Electron capture from He⁺ (n = 2) into Sc²⁰⁺ (n = 15)

An electron in ℝ³ has H = −½Δ − 21/r_A − 2/r_B in atomic units, with A and B fixed R apart. In ξ = (r_A+r_B)/R and η = (r_B−r_A)/R, the level 15rσ of ScHe²²⁺ has axial angular momentum m = 0, one node in ξ and 13 nodes in η, and 16tσ has one more in η (the names are those of the united atom). How close do their energies E come for 30 ≤ R ≤ 45?

Bounds are rounded outwards (lower ones down, upper ones up). Percentages and the tables' bounds on the gap come from the printed numbers.

A's n = 15 parabolic state with n₁ = 1, n₂ = 13 has E ≈ −49/50 − 2/R − 180/(7R²) − 326.5/R³, and B's n = 2 state with n₂ = 0 has E ≈ −1/2 − 21/R + 63/(2R²) − 63/(2R³). To order 1/R these uncertified curves meet at 19/(12/25) = 39.6, and with all their terms at 35.8. Their combinations have 13 + 0 = 13 or 14 nodes in η.

With E = −2p²/R², 2r_Ar_B(H−E) is the sum of X = −∂(ξ²−1)∂ + p²(ξ²−1) − 23Rξ on ξ > 1 and Y = −∂(1−η²)∂ + p²(1−η²) − 19Rη on |η| < 1. Both levels use X's second eigenvalue α, with Y's 14th or 15th β. Those never coincide, so 15rσ and 16tσ can't cross. As α + β grows with p and vanishes at a level, the level is above a trial energy exactly when α + β > 0 there. On Laguerre and Legendre series, X and Y are diagonal plus a sum of squares. Dropping the squares beyond a cut gives exact floors under α and β, and zeroing the coefficients beyond it gives ceilings.
At R = 35.52432 and p = 25.96008, 15rσ has α ≤ −710.0804 and β ≤ 710.0800, so α + β ≤ −0.0004, and 16tσ has α ≥ −710.0805 and β ≥ 710.0808, so α + β ≥ 0.0003. In Y, 673.9(1−η²) − 675.0η crests at η = −0.50 with the value 842.9, 132.8 above 15rσ's β ≈ 710.1, so the electron has to tunnel from B to A.

At 35.52432, cuts at N Laguerre and L Legendre terms give:
N | L | 15rσ | 16tσ | apart by at least | time
5 | 41 | [−1.0700, −1.0680] | [−1.0684, −1.0674] | overlap | 40 ms
5 | 45 | [−1.06833, −1.06804] | [−1.06813, −1.06803] | overlap | 50 ms
6 | 45 | [−1.068060, −1.068047] | [−1.068052, −1.068043] | overlap | 50 ms
6 | 49 | [−1.0680522, −1.0680487] | [−1.0680477, −1.0680455] | 0.000001 | 50 ms
7 | 49 | [−1.06804899, −1.06804894] | [−1.06804579, −1.06804573] | 0.00000315 | 50 ms
8 | 53 | [−1.06804895, −1.06804894] | [−1.06804575, −1.06804574] | 0.00000319 | 50 ms

From 30 to 45 the two trade places. The last column has each one's probability (uncertified) of being on B's side of the crest in Y's potential.
R | 15rσ | 16tσ | gap ≤ | on B
30 | [−1.169, −1.168] | [−1.097, −1.096] | 0.073 | >0.99, <0.01
35.5235 | [−1.0680603, −1.0680602] | [−1.0680503, −1.0680502] | 1.1×10⁻⁵ | 0.97, 0.03
35.5241 | [−1.0680516, −1.0680515] | [−1.0680475, −1.0680474] | 4.2×10⁻⁶ | 0.81, 0.19
35.52432 | [−1.068048948, −1.068048947] | [−1.068045742, −1.068045741] | 3.21×10⁻⁶ | 0.50, 0.50
35.5245 | [−1.0680476, −1.0680475] | [−1.0680437, −1.0680436] | 4.0×10⁻⁶ | 0.23, 0.77
35.525 | [−1.0680451, −1.0680450] | [−1.0680366, −1.0680365] | 8.6×10⁻⁶ | 0.04, 0.96
45 | [−1.043, −1.042] | [−0.952, −0.951] | 0.092 | <0.01, >0.99

A table says nothing between its rows, but the product RE falls as R grows, by the virial theorem. So on a stretch [x, y] the gap is at least (y × 16tσ's floor at y − x × 15rσ's ceiling at x)/y. For instance,
on [41.7, 45], (41.7×1.049 − 45×0.952)/45 ≥ 0.0200;
on [39.5, 41.7], (39.5×1.054 − 41.7×0.987)/41.7 ≥ 0.0113;
on [38.1, 39.5], (38.1×1.059 − 39.5×1.013)/39.5 ≥ 0.00846;
on [35.524336, 35.524383], (35.524336×1.0680487 − 35.524383×1.0680451)/35.524383 ≥ 2.18×10⁻⁶;
on [35.52429, 35.524336], (35.52429×1.0680492 − 35.524336×1.0680456)/35.524336 ≥ 2.21×10⁻⁶;
on [35.524241, 35.52429], (35.524241×1.0680497 − 35.52429×1.0680461)/35.52429 ≥ 2.12×10⁻⁶;
on [31.2, 32.8], (31.2×1.143 − 32.8×1.081)/32.8 ≥ 0.00624;
on [30, 31.2], (30×1.168 − 31.2×1.089)/31.2 ≥ 0.0340.
57 stretches prove a gap of at least 2.00×10⁻⁶, 82 stretches (4.8 s) prove 3.00×10⁻⁶, and 119 stretches (6.9 s) prove 3.15×10⁻⁶. So the least gap is in [3.15×10⁻⁶, 3.21×10⁻⁶], which fixes it to 1.9%; its top end is 0.00064% of He⁺'s n = 2 binding energy.

The slopes of the two series differ by 19/R² − 114/R³ − 885/R⁴ = 0.0120 at R = 35.5. With that, Landau–Zener theory (no bound) gives even odds of capture in one passage at the radial speed π(3.21×10⁻⁶)²/(2 ln 2 × 0.0120) = 1.9×10⁻⁹.